An acceptor in a spherical valence band in an exchange field

The Luttinger parameters are γ₁ = 1 and γ₂ = γ₃ = 0.35. With spin-3/2 matrices J, in effective atomic units, H = 0.9375p² − 0.35(p·J)² − 0.2J_z − 1/r. Enclose E, the lowest level with F_z = L_z + J_z = 1/2 and odd parity, in the 3D continuum.

Bounds are rounded outwards (lower ones down, upper ones up), and each ε up to which W ≥ 0 is proved is rounded down. Gaps and percentages come from the printed numbers.

The bands' inverse masses are 0.3 and 1.7. At p = 0 the states J_z = 3/2, 1/2, −1/2, −3/2 have energies −0.3, −0.1, 0.1 and 0.3, so the lowest edge is E₀ = −0.3. The kinetic energy is ½p·Gp for a 12×12 matrix G, whose symmetric choice has eigenvalues −0.4 (×4), 1.35 (×6) and 2.75 (×2). The momenta commute, so 0.7iε_abc J_c can be added to G_ab for free, which makes them 0.3 (×10) and 4.5 (×2).

The kinetic energy is at least 0.15p², and the sector's lowest Coulomb level has n = 2, so E ≥ −1/(2·0.3·2²) − 0.3 ≥ −0.7167. From above, the trial function r e^(−λr) with nℓ, m, spin = 2p, −1, 3/2 has ⟨H⟩ = 0.57λ² − 0.5λ − 0.3, and λ = 0.44 gives E ≤ −0.4096.

To prove E ≥ ε, show that H − ε has no negative eigenvalue. For a share t of the kinetic energy, write H − ε = [t(p² + λ²)/2 − 1/r] + W. The bracket is diagonal in the Sturmians, which are Coulomb functions with the common exponent λ and ⟨1/r⟩ = 1. Its entries are tλn − 1, with n = radial nodes + ℓ + 1, so only the first few are negative. W is a sum of squares ‖Xψ‖². Projecting each Xψ on a few Sturmians can only lower it, and leaves a finite matrix (Bazley–Fox).

Now every square is projected on n ≤ N + 1 and ℓ ≤ max ℓ + 1. The upper bound is Rayleigh–Ritz's on n ≤ N, with its own λ, and both are checked in interval arithmetic.
N | max ℓ | functions | λ | t | lower | upper | gap/binding | seconds, given λ
2 | 1 | 3 | 1.3 | 0.297 | −0.552 | −0.43 | 0.52 | 0.05
3 | 2 | 6 | 1.2 | 0.298 | −0.5412 | −0.449 | 0.39 | 0.05
4 | 3 | 13 | 1.2 | 0.298 | −0.5363 | −0.5272 | 0.039 | 0.05
6 | 5 | 31 | 1.2 | 0.298 | −0.53461 | −0.53340 | 0.0052 | 0.05
8 | 6 | 53 | 1.2 | 0.298 | −0.53436 | −0.53404 | 0.0014 | 0.06
11 | 7 | 102 | 1.2 | 0.298 | −0.534273 | −0.534213 | 2.6e-4 | 0.08
15 | 8 | 162 | 1.2 | 0.298 | −0.5342504 | −0.5342399 | 4.5e-5 | 0.1
21 | 9 | 300 | 1.2 | 0.298 | −0.5342443 | −0.53424234 | 8.4e-6 | 0.3
29 | 11 | 524 | 1.2 | 0.298 | −0.53424295 | −0.53424252 | 1.8e-6 | 1
The binding energy obeys 0.23424252 ≤ E₀ − E ≤ 0.23424295, and relative gaps use its lower end. The earlier lower bound falls short of the best upper one by 78% (heaviest mass).

At N = 15 and ε = −0.5342504, W = ½p·(G − 0.298)p + diag(0.0196904, 0.2196904, 0.4196904, 0.6196904).

Keeping only the lowest angular momenta, at N = 15 and the same λ, with t searched afresh:
max ℓ | its weight in ψ at N = 29 (uncertified) | lower | upper
1 | 0.8771 | −0.551 | −0.452
3 | 0.1216 | −0.53452 | −0.5332
5 | 0.0013 | −0.5342514 | −0.5342360

At N = 15 and λ = 1.2, a small t leaves more Sturmians with tλn < 1, and a large t makes W ≥ 0 fail sooner:
t | 1/(tλ) | W ≥ 0 is proved up to ε = | lower
0.03 | 27.8 | −0.3216 | none found
0.07 | 11.9 | −0.3504 | −0.53441
0.2 | 4.17 | −0.4440 | −0.534290
0.29 | 2.87 | −0.5088 | −0.534253
0.298 | 2.80 | −0.5146 | −0.5342504

The best Ritz function's moments (uncertified), with the first trial's in brackets, are ⟨1/r⟩ ≈ 0.648 (0.220), ⟨r⟩ ≈ 2.07 (5.68), ⟨p²⟩ ≈ 1.95 (0.194), ⟨J_z⟩ ≈ 1.05 (1.50) and ⟨J_z²⟩ ≈ 1.62 (2.25).

Other levels, bounded the same way:
sector | level | lower | upper | level − E ≥ | ≤
F_z = 3/2, even | 1 | −1.18263 | −1.18252 | −0.64839 | −0.64827
F_z = 1/2, even | 1 | −1.02003 | −1.01985 | −0.48579 | −0.48560
F_z = 3/2, odd | 1 | −0.61998 | −0.61996 | −0.08574 | −0.08571

The sector's lowest level of H + gJ_z is concave in g, and its slope is the mean ⟨J_z⟩. So the chords between lower bounds at ±g and E ≤ −0.53424252 enclose that mean.
g | lower at g | lower at −g | mean ≥ | ≤
0.06 | −0.47522364 | −0.60052559 | 0.98 | 1.11
0.006 | −0.52797935 | −0.54057853 | 1.043 | 1.057
0.0006 | −0.53361332 | −0.53487342 | 1.0486 | 1.0515